Adding strictly correlated electrons to 5 sites of a simple cubic lattice

A finite lattice model has any number of electrons, at most two per site. The sites are A (0,0,0), B (0,0,1), C (4,0,0), D (4,1,0), E (4,1,1). The screened pair energy 120 exp(−r/3)/r is rounded to w = 86, 53, 8, 7, 7 at squared distances r² = 1, 2, 16, 17, 18. A pair on one site has w = 130. For 0 ≤ x ≤ 1 the mean occupations are ρ = A 0.1 + x, B x, C 1.05, D 1.1, E 0.55 + x. A plan is a mixture of configurations (lists of occupied sites) with these means, and V(x) is the least mean repulsion of any plan.

The pair energies are
    A   B   C   D   E
A 130  86   8   7   7
B     130   7   7   7
C         130  86  53
D             130  86
E                 130

Lower bounds. For a potential u on the sites, let c be the least of repulsion minus summed u over the 243 configurations. Averaging over a plan gives V(x) ≥ c + Σ u_i ρ_i(x), a line of slope u_A + u_B + u_E. Each u below is optimal at the stated x, and a configuration that attains c is in brackets.
1. At x = 0, u = (15, 14, 216, 216, 139) has c = 101 − 447 = −346 (ACD) and Σuρ = 542.35 + 168x, so V ≥ 196.35 + 168x.
2. At x = 1, u = (238, 193, 284, 316, 283) has c = 592 − 1552 = −960 (AABCDE) and Σuρ = 825.25 + 714x, so V ≥ −134.75 + 714x.
3. Lines 1 and 2 cross at x ≈ 0.61, where u = (108, 107, 276, 309, 276) has c = 354 − 1076 = −722 (ABCDE) and Σuρ = 792.3 + 491x, so V ≥ 70.3 + 491x.
4. Lines 1 and 3 cross at x ≈ 0.39, where u = (22, 21, 269, 302, 225) has c = 324 − 895 = −571 (ACDD) and Σuρ = 740.6 + 268x, so V ≥ 169.6 + 268x.
5. Lines 2 and 3 cross at x ≈ 0.92, where u = (159, 114, 284, 316, 283) has c = 715 − 1517 = −802 (AACDDE) and Σuρ = 817.35 + 556x, so V ≥ 15.35 + 556x.
6. Lines 1 and 4 cross at x ≈ 0.27, where u = (22, 21, 223, 223, 146) has c = 324 − 691 = −367 (ACDD) and Σuρ = 561.95 + 189x, so V ≥ 194.95 + 189x.
7. Lines 3 and 4 cross at x ≈ 0.45, where u = (29, 28, 276, 309, 232) has c = 556 − 1155 = −599 (ACDDE) and Σuρ = 760.2 + 289x, so V ≥ 161.2 + 289x.
8. Lines 3 and 5 cross at x ≈ 0.85, where u = (115, 114, 283, 316, 283) has c = 670 − 1427 = −757 (ABCDDE) and Σuρ = 811.9 + 512x, so V ≥ 54.9 + 512x.
9. Lines 4 and 6 cross at x ≈ 0.32, where u = (22, 21, 269, 269, 192) has c = 324 − 829 = −505 (ACDD) and Σuρ = 686.15 + 235x, so V ≥ 181.15 + 235x.
10. Lines 5 and 8 cross at x ≈ 0.90, where u = (116, 114, 284, 316, 283) has c = 638 − 1397 = −759 (ABCCDE) and Σuρ = 813.05 + 513x, so V ≥ 54.05 + 513x.

Upper bounds. At both ends, and wherever the highest line changes, a plan attains it:
x = 0: 0.55 CDE + 0.2 CD + 0.1 ACD + 0.1 CDD + 0.05 CCD costs 0.55·225 + 0.2·86 + 0.1·101 + 0.1·302 + 0.05·302 = 196.35.
Lines 1 and 6, x = 1.4/21 = 1/15: 37/60 CDE + 1/6 ACD + 0.1 CDD + 1/15 BCD + 0.05 CCD costs (37/60)·225 + (1/6)·101 + 0.1·302 + (1/15)·100 + 0.05·302 = 207.55.
Lines 6 and 9, x = 13.8/46 = 0.3: 0.3 ACDE + 0.3 BCDE + 0.25 CDE + 0.1 ACDD + 0.05 CCD costs 0.3·247 + 0.3·246 + 0.25·225 + 0.1·324 + 0.05·302 = 251.65.
Lines 9 and 4, x = 11.55/33 = 0.35: 0.35 ACDE + 0.35 BCDE + 0.15 CDE + 0.1 ACDD + 0.05 CCDE costs 0.35·247 + 0.35·246 + 0.15·225 + 0.1·324 + 0.05·494 = 263.4.
Lines 4 and 7, x = 8.4/21 = 0.4: 0.45 ACDE + 0.4 BCDE + 0.05 ACDD + 0.05 CCDE + 0.05 CDDE costs 0.45·247 + 0.4·246 + 0.05·324 + 0.05·494 + 0.05·527 = 276.8.
Lines 7 and 3, x = 90.9/202 = 0.45: 0.55 ACDE + 0.3 BCDE + 0.1 BCDDE + 0.05 BCCDE costs 0.55·247 + 0.3·246 + 0.1·555 + 0.05·522 = 291.25.
Lines 3 and 8, x = 15.4/21 = 11/15: 17/30 ABCDE + 4/15 ACDEE + 0.1 BCDDE + 0.05 BCCDE + 1/60 BCDEE costs (17/30)·354 + (4/15)·523 + 0.1·555 + 0.05·522 + (1/60)·522 = 12911/30.
Lines 8 and 10, x = 0.85: 0.45 ABCDE + 0.25 ABCDEE + 0.15 ACDEE + 0.1 ABCDDE + 0.05 BCCDE costs 0.45·354 + 0.25·637 + 0.15·523 + 0.1·670 + 0.05·522 = 490.1.
Lines 10 and 5, x = 38.7/43 = 0.9: 0.4 ABCDE + 0.35 ABCDEE + 0.1 ABCDDE + 0.1 ACDEE + 0.05 ABCCDE costs 0.4·354 + 0.35·637 + 0.1·670 + 0.1·523 + 0.05·638 = 515.75.
Lines 5 and 2, x = 150.1/158 = 0.95: 0.45 ABCDEE + 0.35 ABCDE + 0.1 ABCDDE + 0.05 AACDEE + 0.05 ABCCDE costs 0.45·637 + 0.35·354 + 0.1·670 + 0.05·682 + 0.05·638 = 543.55.
x = 1: 0.55 ABCDEE + 0.2 ABCDE + 0.1 AABCDE + 0.1 ABCDDE + 0.05 ABCCDE costs 0.55·637 + 0.2·354 + 0.1·592 + 0.1·670 + 0.05·638 = 579.25.
Mixing neighbouring plans attains it in between, so V is exact throughout. Its greatest sag below its end-to-end chord is 77.41, and relative to that the largest gap was 90% with 2 lines, 16% with 3, 6.2% with 4, 5.4% with 5, 3.0% with 6 or 7, 1.2% with 8 and 0.063% with 9.

At a kink two potentials are optimal, so their difference stops a combination of counts n from fluctuating:
x | slope | in every optimal plan
1/15 | 168 → 189 | n(ABCDE) = 3
0.3 | 189 → 235 | n(CDE) = 3
0.35 | 235 → 268 | n(DE) = 2
0.4 | 268 → 289 | n(ABCDE) = 4
0.45 | 289 → 491 | 79n(AB) + 44n(E) = 123
11/15 | 491 → 512 | n(ABCDE) = 5
0.85 | 512 → 513 | n(AC) = 2
0.9 | 513 → 556 | n(A) = 1
0.95 | 556 → 714 | n(AB) = 2
For any bias b between 289 and 491, V(x) − bx is least at x = 0.45. Of the slope's overall rise of 546, the kinks where the total number is sharp carry 21 at x = 1/15 (three electrons), 21 at x = 0.4 (four electrons) and 21 at x = 11/15 (five electrons).